Density-matrix bounds for the H₈²⁺ chain as it expands, (6e, 8o)

The 8 protons lie in order on a line, with the spacing r = 0.8, 1, 1.3, 1.6, 2, 2.5 and 3 Å. At each point H is the Coulomb Hamiltonian of 6 electrons in the 8 natural orbitals of a ¹Ag CASSCF/6-31G solution. This finite model is defined by its integrals in double precision, and its lower bounds say nothing about the continuum.

Orbitals at 1 Å (D2h labels; main atomic weights):
1 (ag): σ; H4/H5 1s 43%, H3/H6 1s 32%
2 (b₁u): σ; H2/H7 1s 44%, H3/H6 1s 34%
3 (ag): σ; H4/H5 1s 38%, H2/H7 1s 35%
4 (b₁u): mixed σ; H3/H4/H5/H6 1s 59%, H1/H8 1s 31%
5 (ag): mixed σ; H3/H6 1s 44%, H1/H8 1s 38%
6 (b₁u): σ*; H4/H5 1s 51%, H1/H8 1s 29%
7 (ag): σ*; H2/H7 1s 40%, H1/H8 1s 27%
8 (b₁u): σ*; H2/H7 1s 32%, H3/H6 1s 25%, H1/H8 1s 20%

E(r) is H's lowest singlet eigenvalue, in millihartree (mEh) from −3.340 hartree. The correlation energy will mean its depth below the restricted Hartree–Fock solution of H that is reached from Φ, the closed-shell determinant of these orbitals with most weight in that state. How do the lower bounds hold up along this path, and do MP2 or coupled cluster fall below them?

Energy bounds are rounded outwards (lower ones down, upper ones up), and MP2, CCSD and CCSD(T) energies towards E. The bounds' gaps, and the percentages that follow, come from the printed numbers.

⟨H⟩ is linear in the one- and two-electron density matrices (the moments), so its minimum under conditions that every state obeys is a lower bound, here certified in interval arithmetic. The minimizing moments are called the optimum. With annihilators a, occupations n = a†a and their total N, ⟨B†B⟩ ≥ 0 for any linear combination B of monomials aa (D), a†a† (Q) or a†a (G). For aaa (T1) or a†aa (T2), the three-electron terms cancel in ⟨B†B + BB†⟩ ≥ 0. The moments are spin-invariant, and obey the sum rules ⟨X(N − 6)⟩ = ⟨XS_z⟩ = 0 for X = 1 or a†a.

Full CI gives the trial state Ψ (¹Ag), which is numerically exact, so the gaps below are the lower bounds' own slack.
r | natural occupations | weight of Φ | correlation energy | E ≤
0.8 Å | 1.97 1.95 1.91 0.10 0.04 0.02 0.01 0.00 | 0.92 | 102 | −82.212
1 Å | 1.95 1.93 1.87 0.15 0.06 0.03 0.01 0.01 | 0.88 | 117 | −118.615
1.3 Å | 1.90 1.88 1.78 0.24 0.10 0.06 0.02 0.02 | 0.79 | 145 | −18.350
1.6 Å | 1.83 1.79 1.66 0.35 0.16 0.12 0.04 0.04 | 0.67 | 184 | 100.00
2 Å | 1.68 1.65 1.47 0.53 0.26 0.23 0.09 0.09 | 0.50 | 256 | 221.13
2.5 Å | 1.49 1.48 1.25 0.73 0.40 0.39 0.13 0.13 | 0.32 | 360 | 308.12
3 Å | 1.34 1.34 1.12 0.87 0.55 0.55 0.11 0.11 | 0.22 | 453 | 347.5

Lower bounds, with each gap as a share of the correlation energy:
r | DQ | DQG | DQG+T1 | DQG+T1+T2
0.8 Å | −270.5 (185%) | −93.11 (11%) | −87.53 (5.2%) | −82.516 (0.30%)
1 Å | −593 (405%) | −133.30 (13%) | −125.40 (5.8%) | −119.189 (0.49%)
1.3 Å | −711 (478%) | −42.0 (16%) | −28.20 (6.8%) | −19.727 (0.95%)
1.6 Å | −663 (415%) | 63.2 (20%) | 86.06 (7.6%) | 97.01 (1.6%)
2 Å | −541 (298%) | 170.3 (20%) | 202.20 (7.4%) | 213.78 (2.9%)
2.5 Å | −392 (194%) | 258.6 (14%) | 282.9 (7.0%) | 289.78 (5.1%)
3 Å | −276 (138%) | 307.0 (8.9%) | 313.7 (7.5%) | 321.5 (5.7%)
mean seconds | 0.2 | 0.3 | 0.7 | 5.3

Next is the DQG optimum, uncertified. An eigenvalue is the least value of a condition's mean square over B with coefficients of norm 1 (– if above −10⁻⁵). At 1.6 Å, 2 Å, 2.5 Å and 3 Å another singlet is so close that the optimum may resemble a mixture of states.
r | DQG gap | largest difference from Ψ's occupations | T1 eigenvalue | T2 eigenvalue | gap closed by T1
0.8 Å | 10.898 | 0.018 | −0.0067 | −0.010 | 51%
1 Å | 14.685 | 0.038 | −0.013 | −0.018 | 54%
1.3 Å | 23.65 | 0.093 | −0.028 | −0.035 | 58%
1.6 Å | 36.8 | 0.17 | −0.054 | −0.064 | 62%
2 Å | 50.83 | 0.19 | −0.086 | −0.098 | 63%
2.5 Å | 49.52 | 0.18 | −0.10 | −0.14 | 49%
3 Å | 40.5 | 0.27 | −0.11 | −0.17 | 17%

At 1 Å, Ψ has the leading weights |22200000⟩ 0.877, |22020000⟩ 0.039, |21111000⟩ 0.020 (digits are occupations of that point's natural orbitals, in order). The DQG optimum violates T1, for example on orbitals 1, 2, 3 [σ], 4, 5 [mixed σ] and 6 [σ*]. Take B₁ = a₄↑a₃↑a₂↑, B₂ = a₆↑a₃↑a₂↑ and B₃ = a₅↑a₃↑a₁↑ (braces are anticommutators).
rounded mean of | Ψ | DQG
{B₁†, B₁} = n₂↑n₃↑n₄↑ + (1−n₂↑)(1−n₃↑)(1−n₄↑) = 1 − n₂↑ − n₃↑ − n₄↑ + n₂↑n₃↑ + n₂↑n₄↑ + n₃↑n₄↑ | 0.0113 | 0.0127
{B₂†, B₂} = n₂↑n₃↑n₆↑ + (1−n₂↑)(1−n₃↑)(1−n₆↑) | 0.0072 | 0.0067
{B₃†, B₃} = n₁↑n₃↑n₅↑ + (1−n₁↑)(1−n₃↑)(1−n₅↑) | 0.0099 | 0.0030
{B₁†, B₂} = [n₂↑n₃↑ − (1−n₂↑)(1−n₃↑)]a†₄↑a₆↑ = −(1 − n₂↑ − n₃↑)a†₄↑a₆↑ | −0.0013 | −0.0054
{B₁†, B₃} = [n₃↑ + (1−n₃↑)]a†₂↑a†₄↑a₅↑a₁↑ = a†₂↑a†₄↑a₅↑a₁↑ | −0.0066 | −0.0075
{B₂†, B₃} = [n₃↑ + (1−n₃↑)]a†₂↑a†₆↑a₅↑a₁↑ = a†₂↑a†₆↑a₅↑a₁↑ | −0.0046 | −0.0038
For B = B₁ + B₂ + B₃, the last column gives ⟨B†B + BB†⟩ = 0.0127 + 0.0067 + 0.0030 − 2×0.0054 − 2×0.0075 − 2×0.0038 = −0.0110, against 0.0034 in Ψ. Alone, this 3×3 block gives E ≥ −133.11, closing 1.3% of the gap.

That optimum also violates T2, for example on orbitals 1, 2 [σ], 4 [mixed σ] and 6 [σ*]. Take B₁ = a†₁↓a₄↑a₂↑, B₂ = a†₂↓a₆↑a₁↑ and B₃ = a†₂↓a₄↑a₁↑, with {B₁†, B₂} = 0.
rounded mean of | Ψ | DQG
{B₁†, B₁} = (1−n₁↓)n₂↑n₄↑ + n₁↓(1−n₂↑)(1−n₄↑) = n₁↓ − n₁↓n₂↑ − n₁↓n₄↑ + n₂↑n₄↑ | 0.0176 | 0.0097
{B₂†, B₂} = n₁↑(1−n₂↓)n₆↑ + (1−n₁↑)n₂↓(1−n₆↑) | 0.0153 | 0.0078
{B₃†, B₃} = n₁↑(1−n₂↓)n₄↑ + (1−n₁↑)n₂↓(1−n₄↑) | 0.0162 | 0.0076
{B₁†, B₃} = −[n₄↑ + (1−n₄↑)]a†₂↑a†₂↓a₁↓a₁↑ = −a†₂↑a†₂↓a₁↓a₁↑ | −0.0093 | −0.0093
{B₂†, B₃} = [n₁↑(1−n₂↓) − (1−n₁↑)n₂↓]a†₆↑a₄↑ = (n₁↑ − n₂↓)a†₆↑a₄↑ | 0.0058 | 0.0083
For B = B₁ − B₂ + B₃, the last column gives ⟨B†B + BB†⟩ = 0.0097 + 0.0078 + 0.0076 − 2×0.0093 − 2×0.0083 = −0.0101, against 0.0189 in Ψ. Alone, this 3×3 block gives E ≥ −133.14, closing 1.1% of the gap.

At 2 Å, where the DQG gap is largest in mEh, Ψ has the leading weights |22200000⟩ 0.496, |22020000⟩ 0.122, |12110100⟩ 0.054. The DQG optimum violates T1, for example on orbitals 1, 2, 3 [σ], 4, 5 [mixed σ] and 6 [σ*]. Take B₁ = a₆↑a₄↑a₂↓, B₂ = a₄↑a₃↓a₃↑ and B₃ = a₅↑a₄↑a₁↓.
rounded mean of | Ψ | DQG
{B₁†, B₁} = n₂↓n₄↑n₆↑ + (1−n₂↓)(1−n₄↑)(1−n₆↑) = 1 − n₂↓ − n₄↑ − n₆↑ + n₂↓n₄↑ + n₂↓n₆↑ + n₄↑n₆↑ | 0.106 | 0.082
{B₂†, B₂} = n₃↑n₃↓n₄↑ + (1−n₃↑)(1−n₃↓)(1−n₄↑) | 0.030 | 0.082
{B₃†, B₃} = n₁↓n₄↑n₅↑ + (1−n₁↓)(1−n₄↑)(1−n₅↑) | 0.090 | 0.033
{B₁†, B₂} = −[n₄↑ + (1−n₄↑)]a†₂↓a†₆↑a₃↓a₃↑ = −a†₂↓a†₆↑a₃↓a₃↑ | 0.003 | 0.049
{B₁†, B₃} = [n₄↑ + (1−n₄↑)]a†₂↓a†₆↑a₅↑a₁↓ = a†₂↓a†₆↑a₅↑a₁↓ | 0.058 | 0.039
{B₂†, B₃} = −[n₄↑ + (1−n₄↑)]a†₃↑a†₃↓a₅↑a₁↓ = −a†₃↑a†₃↓a₅↑a₁↓ | 0.004 | −0.016
For B = 2B₁ − 2B₂ − 3B₃, the last column gives ⟨B†B + BB†⟩ = 4×0.082 + 4×0.082 + 9×0.033 − 8×0.049 − 12×0.039 − 12×0.016 = −0.099, against 0.682 in Ψ. Alone, this 3×3 block gains next to nothing.

That optimum also violates T2, for example on orbitals 1, 2, 3 [σ]. Take B₁ = a†₂↓a₃↑a₁↑ and B₂ = a†₁↓a₃↑a₂↑.
rounded mean of | Ψ | DQG
{B₁†, B₁} = n₁↑(1−n₂↓)n₃↑ + (1−n₁↑)n₂↓(1−n₃↑) = n₂↓ − n₁↑n₂↓ + n₁↑n₃↑ − n₂↓n₃↑ | 0.071 | 0.037
{B₂†, B₂} = (1−n₁↓)n₂↑n₃↑ + n₁↓(1−n₂↑)(1−n₃↑) | 0.057 | 0.000
{B₁†, B₂} = −[n₃↑ + (1−n₃↑)]a†₁↑a†₁↓a₂↓a₂↑ = −a†₁↑a†₁↓a₂↓a₂↑ | −0.044 | −0.028
In the last column B₂ has a mean square of about zero, which by Cauchy–Schwarz leaves no room for such a cross term. For B = B₁ + B₂, ⟨B†B + BB†⟩ = 0.037 + 0.000 − 2×0.028 = −0.019, against 0.040 in Ψ. Alone, this 2×2 block gains next to nothing.

At 3 Å, Ψ has the leading weights |22200000⟩ 0.220, |22020000⟩ 0.161, |11201100⟩ 0.081. The DQG optimum violates T1, for example on orbitals 3 [σ] and 4 [σ*]. For B = a₄↑a₃↓a₃↑, {B†, B} = n₃↑n₃↓n₄↑ + (1−n₃↑)(1−n₃↓)(1−n₄↑) = 1 − n₃↑ − n₃↓ − n₄↑ + n₃↑n₃↓ + n₃↑n₄↑ + n₃↓n₄↑ has the mean 0.007 in Ψ, but −0.033 in that optimum. Alone, this inequality gains next to nothing.

MP2, CCSD (iterated from the CISD amplitudes) and CCSD(T) are floating-point values for the same H, on the restricted Hartree–Fock solution that Φ relaxes to. A value below a lower bound is marked with the first rung that shows it. A – means that the method was not run, the reference being too poor, or did not converge. A ? means that the printed bounds do not decide. Unmarked values lie above E.
r | HOMO–LUMO gap (hartree) | MP2 | CCSD | CCSD(T)
0.8 Å | 0.52 | −53.1 | −81.30 | −82.039
1 Å | 0.40 | −81.7 | −117.32 | −118.41
1.3 Å | 0.29 | 32.5 | −16.47 | −18.322
1.6 Å | 0.23 | 169.1 | 101.65 | 98.58 ?
2 Å | 0.17 | 317.2 | 207.8 < DQG+T1+T2 | 201.8 < DQG+T1
2.5 Å | 0.13 | 420.8 | – | –
3 Å | 0.10 | 429.6 | – | –
CCSD is below this H's exact energy at 2 Å, by at least 213.78 − 207.8 = 5.98 mEh (2.3% of the correlation energy). CCSD(T) is below this H's exact energy at 2 Å, by at least 213.78 − 201.8 = 11.98 mEh (4.7% of the correlation energy).

One point's lower bound and another's upper bound enclose E(3 Å) − E(1 Å), which the trial energies put at 466.115.
conditions | at least | at most | width over that
DQG | 307.0 − (−118.615) = 425.615 | 347.5 − (−133.30) = 480.8 | 12%
DQG+T1 | 313.7 − (−118.615) = 432.315 | 347.5 − (−125.40) = 472.9 | 8.7%
DQG+T1+T2 | 321.5 − (−118.615) = 440.115 | 347.5 − (−119.189) = 466.689 | 5.7%
DQG proves that 1 Å is the lowest of these points in this orbital space, whereas DQ cannot rule out 0.8 Å, 1.3 Å, 1.6 Å, 2 Å, 2.5 Å or 3 Å.